Two electrons in a prolate quantum dot

Two electrons in a trap with frequencies 2.5, 2.5 and 1 have the relative Hamiltonian H = p² + ¼[6.25(x² + y²) + z²] + λ/r on ℝ³, in oscillator units, with λ = 6. E₁ ≤ E₂ ≤ … are its triplet levels that are odd in z, with angular momentum 2 about that axis.

Bounds, including ρ, are rounded outwards (lower ones down, upper ones up). Gaps come from the printed numbers.

At λ = 0, the levels (i + ½) + 2.5(j + 1), with i odd and j = 2, 4, …, begin with 9 at (1, 2), 11 at (3, 2), 13 at (5, 2), 14 at (1, 4), 15 at (7, 2) and 16 at (3, 4). The tangent 6/r ≥ 9/2.7 − 3r²/2.7³ takes 0.60966 off each squared trap frequency, leaving modes 0.6248 and 2.3749. So E₁ ≥ 11.395 from 3.3333 + 1.5 × 0.6248 + 3 × 2.3749 and E₂ ≥ 12.644 from 3.3333 + 3.5 × 0.6248 + 3 × 2.3749.

Trial functions are rᵏ Y(l, m = 2) exp(−0.4r²), with θ the angle from the z axis and |l| ≤ k ≤ D. H sends rᵏ to [l(l + 1) − k(k + 1)]rᵏ⁻² + λrᵏ⁻¹ + (1.6k + 2.4)rᵏ + (0.9225 − 1.3125 cos²θ)rᵏ⁺², and between l = 3, 5 and 7, cos²θ has diagonal 1/3, 17/39, 103/221 and couplings √(4/99) and √(96/1859).

Levels rise with λ, and if Eₙ₊₁ ≥ ρ, a state with mean η < ρ and variance σ² proves Eₙ ≥ η − σ²/(ρ − η). So start from E₆ ≥ 16, and raise λ while the Ritz value of E₅ (D = 28) stays under that.
λ | Ritz values just below η | η − σ²/(ρ − η) | from here on
3 | 10.38, 12.15, 14.02, 15.26 | 15.9338 − (5.3×10⁻⁵)/(16 − 15.9338) | E₅ ≥ 15.932
4.5 | 11.03, 12.72, 14.52 | 15.8669 − (5.9×10⁻⁷)/(15.932 − 15.8669) | E₄ ≥ 15.866

At λ = 6, take ρ = 15.866. On the lowest three Ritz vectors, each negative eigenvalue μ of H − ρ against (H − ρ)² gives one of Lehmann's lower bounds ρ + 1/μ, from E₃ down. E₁'s gap is relative to its Coulomb shift 2.65.
D | functions | E₃ | E₂ | E₁ | σ² for E₁ | gap | time
6 | 6 | [12.29, 16.94] | [10.22, 14.72] | ≤ 11.922 | 1.1 | – | 6 ms
8 | 12 | [13.05, 16.16] | [11.57, 13.79] | ≤ 11.716 | 0.44 | – | 10 ms
12 | 30 | [13.57, 15.24] | [12.36, 13.31] | [11.625, 11.650] | 0.027 | 0.94% | 20 ms
16 | 56 | [14.77, 15.04] | [13.2624, 13.2715] | [11.64694, 11.64711] | 0.00061 | 0.0064% | 30 ms
24 | 132 | [15.01908, 15.01937] | [13.2703258, 13.2703286] | [11.647075206, 11.647075226] | 8.0×10⁻⁸ | 7.5×10⁻⁷% | 90 ms
For E₁ alone, ρ = 12.644 would have served too. E₁'s trial state has weights 0.6325, 0.2889, 0.0663, 0.0107, 0.0014, 0.0002 in l = 3, 5, 7, 9, 11, 13, and under 0.0001 in each other l.